An electron in a ring with a magnetic field and a Neumann wall: local-energy bounds

In effective atomic units, H = ½(−i∇ + A)² acts in the 2D continuum region 1 < r < 4, with ∂ψ/∂r = 0 at r = 1 and ψ = 0 at r = 4. The vector potential A_φ = ½r describes a uniform field B = 1. States go as e^(imφ). Bound E, the lowest level with m = −2, from both sides. Levels are counted within that sector.

Bounds, including intermediate ones, are rounded outwards (lower ones down, upper ones up). Gaps and shortfalls come from the printed numbers.

Here ½(m/r + A_φ)² = 2/r² − 1 + 0.125r². Since −1 + 0.125r² ≥ −0.875, and the lowest level without it is at least 0.7659, E ≥ −0.1091.

Put r = 1 + 3x and write the radial function as f(x). On 0 < x < 1,
  Hf = [−(4 + 24x + 36x²)f″ − (12 + 36x)f′ + (81 − 324x − 162x² + 972x³ + 729x⁴)f]/(72 + 432x + 648x²).
The boundary conditions are f′(0) = 0 and f(1) = 0. If f > 0 inside, E lies between the extremes of the local energy e = Hf/f (Barta). For e to stay finite, f needs f″(1) = −(3/4)f′(1).

For f = a₀ + a₁x + a₂x² + a₃x³ that means a₁ = 0, a₀ + a₁ + a₂ + a₃ = 0 and 3a₁ + 14a₂ + 33a₃ = 0, so f = 19 − 33x² + 14x³ = (1 − x)(19 + 19x − 14x²). Then e = (601 − 771x − 1944x² + 6642x³ + 11529x⁴ + 81x⁵ − 3402x⁶)/(456 + 3192x + 6504x² + 2088x³ − 3024x⁴), which is least near x = 0.33 and greatest at x = 1, so 0.22 ≤ E ≤ 199/144.

Degree 5 allows:
  f = (1 − x)(6 + 6x + 24x² − 55x³ + 27x⁴) = 6 + 18x² − 79x³ + 82x⁴ − 27x⁵,
  f′ = 36x − 237x² + 328x³ − 135x⁴,
  f″ = 36 − 474x + 984x² − 540x³,
  (72 + 432x + 648x²)·Hf = 342 − 1344x + 8178x² − 6195x³ + 1044x⁴ + 25839x⁵ − 68202x⁶ + 26487x⁷ + 33534x⁸ − 19683x⁹,
  e = (114 − 334x + 2392x² + 327x³ + 675x⁴ + 9288x⁵ − 13446x⁶ − 4617x⁷ + 6561x⁸)/(144 + 1008x + 2736x² + 3432x³ − 2088x⁴ − 7992x⁵ + 5832x⁶).
Expand both polynomials in x^j(1 − x)^(8 − j):
j | numerator | denominator | ratio
0 | 114 | 144 | 0.792
1 | 578 | 2160 | 0.268
2 | 3246 | 13824 | 0.235
3 | 14049 | 49080 | 0.286
4 | 34480 | 101472 | 0.340
5 | 57792 | 116040 | 0.498
6 | 53796 | 69888 | 0.770
7 | 13616 | 21120 | 0.645
8 | 960 | 3072 | 0.313
The denominators are positive, so f has no other zero and e is a weighted mean of the ratios. Rows 2 and 0, rounded outwards, prove 0.234 ≤ E ≤ 0.792.

Degree 9 does better:
  f = (1 − x)(7 + 7x + 49x² − 187x³ + 291x⁴ − 319x⁵ + 266x⁶ − 136x⁷ + 30x⁸) = 7 + 42x² − 236x³ + 478x⁴ − 610x⁵ + 585x⁶ − 402x⁷ + 166x⁸ − 30x⁹,
  f′ = 84x − 708x² + 1912x³ − 3050x⁴ + 3510x⁵ − 2814x⁶ + 1328x⁷ − 270x⁸,
  f″ = 84 − 1416x + 5736x² − 12200x³ + 17550x⁴ − 16884x⁵ + 9296x⁶ − 2160x⁷,
  (72 + 432x + 648x²)·Hf = 231 + 372x + 15756x² − 61264x³ + 97353x⁴ + 27990x⁵ − 387545x⁶ + 648018x⁷ − 522918x⁸ + 220320x⁹ + 18549x¹⁰ − 126846x¹¹ + 91854x¹² − 21870x¹³,
  e = (231 + 603x + 16359x² − 44905x³ + 52448x⁴ + 80438x⁵ − 307107x⁶ + 340911x⁷ − 182007x⁸ + 38313x⁹ + 56862x¹⁰ − 69984x¹¹ + 21870x¹²)/(504 + 3528x + 11088x² + 12240x³ − 28080x⁴ − 18432x⁵ + 69912x⁶ − 101592x⁷ + 115776x⁸ − 75168x⁹ + 19440x¹⁰).
Expand both polynomials in x^j(1 − x)^(12 − j):
j | numerator | denominator | ratio
0 | 231 | 504 | 0.458
1 | 3375 | 9576 | 0.352
2 | 38238 | 83160 | 0.460
3 | 202670 | 428040 | 0.473
4 | 598298 | 1412640 | 0.424
5 | 1228464 | 3091536 | 0.397
6 | 1879903 | 4606920 | 0.408
7 | 2050531 | 4723848 | 0.434
8 | 1493328 | 3330216 | 0.448
9 | 671048 | 1604376 | 0.418
10 | 207992 | 514944 | 0.404
11 | 44064 | 100224 | 0.440
12 | 4032 | 9216 | 0.438
Rows 1 and 3, rounded outwards, prove 0.352 ≤ E ≤ 0.474. Subdivision sharpens that to 0.418 ≤ E ≤ 0.459, with e least near x = 0.05.

The next level in the sector is Δ ≈ 1.33 higher. Polynomials fitted to flatten e about a numerical solution's energy, checked exactly, give:
degree | lower | upper | gap/Δ | seconds
5 | 0.28 | 0.67 | 0.29 | 0.009
7 | 0.398 | 0.460 | 0.047 | 0.01
9 | 0.417 | 0.437 | 0.015 | 0.01
11 | 0.4247 | 0.4282 | 0.0026 | 0.02
14 | 0.42627 | 0.42653 | 2.0e-4 | 0.03
17 | 0.426388 | 0.426405 | 1.3e-5 | 0.04
21 | 0.42639603 | 0.42639638 | 2.6e-7 | 0.06

At E ≈ 0.4264 the eigenfunction's series begins 1 + 6.29x² − 40.0x³ + 129x⁴ − 432x⁵, and f/7 begins 1 + 6x² − 33.7x³ + 68.3x⁴ − 87.1x⁵. The printed f of degree 9 has ⟨r⟩ ≈ 2.051, against 2.053 for the eigenfunction (both uncertified). Its bounds are 0.031 Δ apart, while its mean energy is only 3.3e-6 Δ above E (from unrounded values). The comparison bound falls short of the best upper bound by 0.40 Δ (potential's minimum).

Local-energy bounds on the same level with ∂ψ/∂r = −σψ at r = 4:
σ | lower | upper
0 | 0.3381 | 0.3382
0.2 | 0.3519 | 0.3520
2 | 0.3962 | 0.3963
∞ (ψ = 0) | 0.4263 | 0.4264